Quantum Max Cut on a strip of 11 edge-sharing triangles

On 13 qubits, hᵢⱼ = (1 − SWAPᵢⱼ)/2 projects on a singlet. Bound the top eigenvalue λ of Σ hᵢⱼ over the 23 edges 1–2, 1–3, 2–3, 2–4, 3–4, 3–5, 4–5, 4–6, 5–6, 5–7, 6–7, 6–8, 7–8, 7–9, 8–9, 8–10, 9–10, 9–11, 10–11, 10–12, 11–12, 11–13, 12–13.

Bounds are rounded outwards (lower ones down, upper ones up). Percentages come from the printed bounds, and the share of λ that the matching achieves is rounded down.

Any state's score bounds λ from below. A maximum cut, {1,4,5,8,9,12,13} | {2,3,6,7,10,11}, misses 2–3, 4–5, 6–7, 8–9, 10–11, 12–13, and scores 17/2 as a product state. Singlets on the matching 2–4, 3–5, 6–8, 7–9, 10–12, 11–13 leave 1/4 on the other edges, and score 6 + 17/4 = 10.25.

From above, a star of d edges has Σh ≤ (d+1)/2, so the positive parts of 2⟨h⟩ − 1 form a fractional matching. Its dual, yᵢ + yⱼ ≥ 1 with y = 1/2 on every vertex, gives λ ≤ (23 + 6.5)/2 = 14.75.

Squares of Hermitian operators are nonnegative, and expand by h² = h and {hᵢⱼ, hᵢₖ} = (hᵢⱼ + hᵢₖ − hⱼₖ)/2. Images are under (1 13)(2 12)(3 11)(4 10)(5 9)(6 8).
  (3 − 2(h₁,₂ + h₂,₄) − h₂,₃)² = 9 − 5(h₁,₂ + h₂,₄) − 3h₂,₃ − (h₁,₃ + h₃,₄) − 2h₁,₄, weight 17, 2 images
  (6 − 3h₁,₃ − 2h₃,₄ − 4h₃,₅)² = 36 − 18h₁,₃ − 13h₃,₄ − 22h₃,₅ − 3h₁,₄ − 6h₁,₅ − 4h₄,₅, weight 4, 2 images
  (9 − 5h₂,₄ − 3h₃,₄ − 2h₄,₅ − 4h₄,₆)² = 81 − 42.5h₂,₄ − 28.5h₃,₄ − 20h₄,₅ − 36h₄,₆ − 7.5h₂,₃ − 5h₂,₅ − 10h₂,₆ − 3h₃,₅ − 6h₃,₆ − 4h₅,₆, weight 5, 2 images
  (6 − 3(h₃,₅ + h₅,₆ + h₅,₇) − 2h₄,₅)² = 36 − 15(h₃,₅ + h₅,₆ + h₅,₇) − 11h₄,₅ − 3(h₃,₄ + h₄,₆ + h₄,₇) − 4.5(h₃,₆ + h₃,₇ + h₆,₇), weight 9, 2 images
  (5 − 2(h₄,₆ + h₅,₆ + h₆,₇) − 3h₆,₈)² = 25 − 9(h₄,₆ + h₅,₆ + h₆,₇) − 12h₆,₈ − 2(h₄,₅ + h₄,₇ + h₅,₇) − 3(h₄,₈ + h₅,₈ + h₇,₈), weight 10, 2 images
  (2 − (h₅,₇ + h₆,₇ + h₇,₈ + h₇,₉))² = 4 − 1.5(h₅,₇ + h₆,₇ + h₇,₈ + h₇,₉) − 0.5(h₅,₆ + h₅,₈ + h₅,₉ + h₆,₈ + h₆,₉ + h₈,₉), weight 95
  (3 − 2(h₁,₂ + h₁,₃ + h₂,₃))² = 9 − 6(h₁,₂ + h₁,₃ + h₂,₃), weight 35, 2 images
  (3 − 2(h₃,₄ + h₃,₅ + h₄,₅))² = 9 − 6(h₃,₄ + h₃,₅ + h₄,₅), weight 10, 2 images
The weighted sum is ≥ 0, with constant 2×17×9 + 2×4×36 + 2×5×81 + 2×9×36 + 2×10×25 + 95×4 + 2×35×9 + 2×10×9 = 3742. Dropping non-edges, each coefficient of −h should reach 298:
  1–2, 12–13: 17×5 + 35×6 = 295, short by 3 each
  1–3, 11–13: 17×1 + 4×18 + 35×6 = 299
  2–3, 11–12: 17×3 + 5×7.5 + 35×6 = 298.5
  2–4, 10–12: 17×5 + 5×42.5 = 297.5, short by 0.5 each
  3–4, 10–11: 17×1 + 4×13 + 5×28.5 + 9×3 + 10×6 = 298.5
  3–5, 9–11: 4×22 + 5×3 + 9×15 + 10×6 = 298
  4–5, 9–10: 4×4 + 5×20 + 9×11 + 10×2 + 10×6 = 295, short by 3 each
  4–6, 8–10: 5×36 + 9×3 + 10×9 = 297, short by 1 each
  5–6, 8–9: 5×4 + 9×15 + 10×9 + 95×0.5 = 292.5, short by 5.5 each
  5–7, 7–9: 9×15 + 10×2 + 95×1.5 = 297.5, short by 0.5 each
  6–7, 7–8: 9×4.5 + 10×9 + 10×3 + 95×1.5 = 303
  6–8: 2×10×12 + 95×0.5 = 287.5, short by 10.5
Since h ≤ 1, λ ≤ (3742 + 37.5)/298 < 12.6829.

Diagonalization certifies 11.6413 ≤ λ ≤ 11.6414. Measured from the lower end, the stars are 27% off and these squares 8.9%. At level k of a hierarchy, a semidefinite program finds the best sum of squares of degree-k polynomials in Paulis or swaps:
  Pauli level 1 (42 moments): λ ≤ 15.4515, 33% off
  swap level 1 (1137 moments, 0.8 s): λ ≤ 12.0384, 3.4% off
  Pauli level 2 (1137 moments, 2 s): λ ≤ 11.8513, 1.8% off

Uncertified ⟨h⟩ at swap level 1 (in brackets, the top eigenstate), for one edge of each symmetry class: 0.67 (0.58) on 1–2, 0.66 (0.75) on 1–3, 0.15 (0.13) on 2–3, 0.74 (0.77) on 2–4, 0.47 (0.52) on 3–4, 0.66 (0.53) on 3–5, 0.28 (0.29) on 4–5, 0.61 (0.50) on 4–6, 0.43 (0.39) on 5–6, 0.66 (0.65) on 5–7, 0.34 (0.34) on 6–7, 0.69 (0.74) on 6–8. The relaxation puts 24.221 on the 78 pairs within {1…13}, where a total spin ≥ 1/2 allows (13 − 1)(13 + 3)/8 = 24. That constraint alone gives 12.0136, closing 6% of the gap.

By the printed squares alone, the matching achieves 10.25/12.6829 ≥ 80.8% of λ.